A two-dimensional donor in a disc with a magnetic field and a Neumann wall: Temple and Lehmann bounds

In effective atomic units, H = ½(−i∇ + A)² − 1/r acts in the 2D continuum region r < 1, with ∂ψ/∂r = 0 at r = 1. The vector potential A_φ = r describes a uniform field B = 2. States go as e^(imφ). Enclose E, the lowest level with m = 0. Levels are counted within that sector.

Bounds, including intermediate ones, are rounded outwards (lower ones down, upper ones up). Gaps and percentages come from the printed numbers.

If E < ρ ≤ E₂, the second level, then (H − E)(H − ρ) ≥ 0. That gives Temple's E ≥ ⟨H⟩ − variance/(ρ − ⟨H⟩) whenever ⟨H⟩ < ρ. Here ½(m/r + A_φ)² = ½r². A polynomial with one node whose local energy Hψ/ψ is proved to exceed 3.3 shows that E₂ does too. Take ρ = 3.3.

Put r = x and write the radial function as f(x). On 0 < x < 1,
  Hf = [−x f″ − f′ − (2 − x³)f]/(2x).
The measure is x dx, and f needs f′(1) = 0. In two dimensions ⟨H²⟩ diverges without the cusp f′(0) = −2f(0), so that is imposed too. The first three basis functions are
  f₁ = 1 − 2x + x²,  Hf₁ = −x + ½x² − x³ + ½x⁴
  f₂ = 3x² − 2x³,  Hf₂ = −6 + 6x + 2x² + (3/2)x⁴ − x⁵
  f₃ = 4x³ − 3x⁴,  Hf₃ = −18x + 20x² + 3x³ + 2x⁵ − (3/2)x⁶
i, j | ⟨fᵢ, fⱼ⟩ | ⟨fᵢ, Hfⱼ⟩ | ⟨Hfᵢ, Hfⱼ⟩
1, 1 | 1/30 | −53/1680 | 1213/5040
1, 2 | 13/420 | −1319/5040 | −409/110880
2, 2 | 2/7 | 41/1680 | 71893/27720
1, 3 | 17/840 | −1181/5040 | −5693/55440
2, 3 | 43/168 | 128/1155 | 2114267/720720
3, 3 | 7/30 | 699/3080 | 190889/45045

Alone, f₁ has ⟨H⟩ = −53/56 ≈ −0.95 and variance 6.325. Subtracting 6.325/4.25 ≈ 1.49 gives E ≥ −2.44.
The 2×2 secular equation 108792ε² − 101616ε − 879659 = 0 has roots −2.4146 and 3.3487 (rounded up), so E ≤ −2.4146. Lehmann's vector, which maximizes the Temple bound, is near
  f = 10f₁ + f₂ = 10 − 20x + 13x² − 2x³,
  Hf = −6 − 4x + 7x² − 10x³ + (13/2)x⁴ − x⁵,
with ⟨H⟩ = −42157/21360 ≈ −1.974 and variance 2.378. Subtracting 2.378/5.274 ≈ 0.451 gives E ≥ −2.425.
The 3×3 secular equation ε³ − 21.5701ε² + 10.1892ε + 165.529 ≈ 0 has roots −2.4228, 3.3020 and 20.692 (rounded up), so E ≤ −2.4228. Lehmann's vector is near
  f = 26f₁ + 16f₂ − 5f₃ = 26 − 52x + 74x² − 52x³ + 15x⁴,
  Hf = −96 + 160x − 55x² − 41x³ + 37x⁴ − 26x⁵ + (15/2)x⁶,
with ⟨H⟩ ≈ −2.270 and variance 0.8555. Subtracting 0.8555/5.57 ≈ 0.154 gives E ≥ −2.424.

More polynomials close the gap, which is given relative to Δ = E₂ − E ≈ 5.72:
functions | Ritz upper | Temple with Ritz's vector | Lehmann lower | gap/Δ | seconds
1 | −0.9 | −2.5 | −2.5 | 0.28 | 0.002
2 | −2.4146 | −2.4488 | −2.4239 | 0.0016 | 0.003
3 | −2.42284 | −2.42331 | −2.42323 | 6.8e-5 | 0.004
4 | −2.422889 | −2.422910 | −2.422906 | 3.0e-6 | 0.004
6 | −2.4228907765 | −2.4228907816 | −2.4228907810 | 7.9e-10 | 0.008

At ρ = 3.3, raising the lower bound from −2.42323 to −2.4228907810 closes 87% of the 3-function gap.

The sector's lowest level of H + g/r is concave in g, with slope ⟨1/r⟩. Local-energy bounds put it above −2.071 at g = 0.1, above −2.806 at g = −0.1 and below −2.422 at g = 0. The two chords give 3.51 ≤ ⟨1/r⟩ ≤ 3.84.